An expectation value from energy bounds for a well with an algebraic tail in three dimensions

(a) A particle in three dimensions has H = −∇² + V with V = −8/(1 + r²)² − 16/(1 + r²)³ (ħ²/2m = 1). E₀ is its lowest energy. Enclose ⟨1/(r² + 1)⟩₀, the average in the eigenstate of energy E₀.
(b) As in (a), with V = −60/(1 + r²)² − 16/(1 + r²)³.

Bounds are rounded outwards (lower ones down, upper ones up). Gaps and percentages come from the rounded numbers as printed.

(a) The ground state has no node, so work among radial states. Here ∇²ψ = ψ″ + 2ψ′/r, with weight r². Put y = 1/(1 + r²) ∈ (0, 1], so that y′ = −2ry², r² = 1/y − 1 and V = −8y² − 16y³.

If H + λO ≥ e, then E₀ + λ⟨O⟩₀ ≥ e. With an upper bound on E₀, each sign of λ bounds ⟨O⟩₀ from one side. Here O = y. Take ψ = (1 − 5y/16)φ with φ = y^(13/4), so that ψ′/φ = r(85y²/32 − 13y/2). Averaging over the normalized φ², ⟨yⁿ⁺¹⟩/⟨yⁿ⟩ = 2(n + 5)/(2n + 13), so ⟨y⟩ = 10/13, ⟨y²⟩ = 8/13, ⟨y³⟩ = 112/221, ⟨y⁴⟩ = 1792/4199 and ⟨y⁵⟩ = 1536/4199. Then
  norm = ⟨1 − 5y/8 + 25y²/256⟩ = 1 − 25/52 + 25/416 = 241/416
  kinetic = ⟨169y/4 − 2457y²/32 + 42585y³/1024 − 7225y⁴/1024⟩ = 65/2 − 189/4 + 17535/832 − 2975/988 = 52397/15808
  potential = ⟨−8y² − 11y³ + 295y⁴/32 − 25y⁵/16⟩ = −64/13 − 1232/221 + 16520/4199 − 2400/4199 = −29960/4199
and E₀ ≤ (52397/15808 − 29960/4199)/(241/416) < −6.594. That decimal is used below.

For real W(r), integrating ‖ψ′ + Wψ‖² by parts gives H = A†A + U, with A = d/dr + W and U = V + div W − W², where div W = W′ + 2W/r. As A†A ≥ 0, H ≥ inf U, and a number lies under U if the difference can be written with no negative term.

With λ = 3, V becomes 3y − 8y² − 16y³. For W = r(132y/25 + 6y³/25),
  div W = 132y/25 + 264y²/25 − 18y³/25 + 36y⁴/25 and W² = 17424y/625 − 17424y²/625 + 1584y³/625 − 1584y⁴/625 + 36y⁵/625 − 36y⁶/625
  U = −12249y/625 + 19024y²/625 − 12034y³/625 + 2484y⁴/625 − 36y⁵/625 + 36y⁶/625
  U + 67/15 = (36/625)y⁴(y − 1/2)² + (y − 2/3)²[(1 − y)(6259/625 − 99y/25) + 59/1875] + 31/16875 + 13y/1875 ≥ 0
so H + 3O ≥ −67/15 > −4.467. Hence ⟨O⟩₀ ≥ (−67/15 + 6.594)/3 = 3191/4500 > 0.709.

With λ = −3, V becomes −3y − 8y² − 16y³. For W = 6ry,
  div W = 6y + 12y² and W² = 36y − 36y²
  U = −33y + 40y² − 16y³
  U + 9 = 9 − 33y + 40y² − 16y³ = 16(1 − y)(y − 3/4)² ≥ 0
so H − 3O ≥ −9. Hence ⟨O⟩₀ ≤ (−9 + 6.594)/(−3) = 401/500 = 0.802.

So 0.709 ≤ ⟨1/(r² + 1)⟩₀ ≤ 0.802, a gap of 58% of the observable's standard deviation (0.161). Numerically (uncertified) ⟨1/(r² + 1)⟩₀ ≈ 0.7472. On the same scale the lower bound misses it by 24%, and the upper by 34%.

(b) Put y = 1/(1 + r²) ∈ (0, 1], so that y′ = −2ry², r² = 1/y − 1 and V = −60y² − 16y³.

Take ψ = (1 − y/3)φ with φ = y⁶, so that ψ′/φ = r(14y²/3 − 12y). Averaging over the normalized φ², ⟨yⁿ⁺¹⟩/⟨yⁿ⟩ = (2n + 21)/(2(n + 12)), so ⟨y⟩ = 7/8, ⟨y²⟩ = 161/208, ⟨y³⟩ = 575/832, ⟨y⁴⟩ = 1035/1664 and ⟨y⁵⟩ = 30015/53248. Then
  norm = ⟨1 − 2y/3 + y²/9⟩ = 1 − 7/12 + 161/1872 = 941/1872
  kinetic = ⟨144y − 256y² + 1204y³/9 − 196y⁴/9⟩ = 126 − 2576/13 + 173075/1872 − 5635/416 = 25291/3744
  potential = ⟨−60y² + 24y³ + 4y⁴ − 16y⁵/9⟩ = −2415/52 + 1725/104 + 1035/416 − 3335/3328 = −94415/3328
and E₀ ≤ (25291/3744 − 94415/3328)/(941/1872) < −42.999. That decimal is used below.

With λ = 22, V becomes 22y − 60y² − 16y³. For W = r(65y/6 − 13y²/15),
  div W = 65y/6 + 338y²/15 − 52y³/15 and W² = 4225y/36 − 4901y²/36 + 4394y³/225 − 169y⁴/225
  U = −3043y/36 + 17761y²/180 − 8774y³/225 + 169y⁴/225
  U + 1207/50 = (y − 4/5)²[(1 − y)(13891/375 − 169y/225) + 53679/80000] + 1223/375000 + 313y/150000 + y²/128 ≥ 0
so H + 22O ≥ −1207/50 = −24.14. Hence ⟨O⟩₀ ≥ (−1207/50 + 42.999)/22 = 18859/22000 > 0.8572.

With λ = −22, V becomes −22y − 60y² − 16y³. For W = r(291y/20 − 107y²/40),
  div W = 291y/20 + 1271y²/40 − 107y³/10 and W² = 84681y/400 − 57909y²/200 + 135997y³/1600 − 11449y⁴/1600
  U = −87661y/400 + 6533y²/25 − 178717y³/1600 + 11449y⁴/1600
  U + 499/8 = (1 − y)[(y − 4/5)²(154187/2000 − 11449y/1600) + 16(y − 9/10)² + (1879/25000 − 483y/10000)] ≥ 0
so H − 22O ≥ −499/8 = −62.375. Hence ⟨O⟩₀ ≤ (−499/8 + 42.999)/(−22) = 1211/1375 < 0.8808.

So 0.8572 ≤ ⟨1/(r² + 1)⟩₀ ≤ 0.8808, a gap of 25% of the observable's standard deviation (0.0937). Numerically (uncertified) ⟨1/(r² + 1)⟩₀ ≈ 0.86905. On the same scale the lower bound misses it by 13%, and the upper by 13%.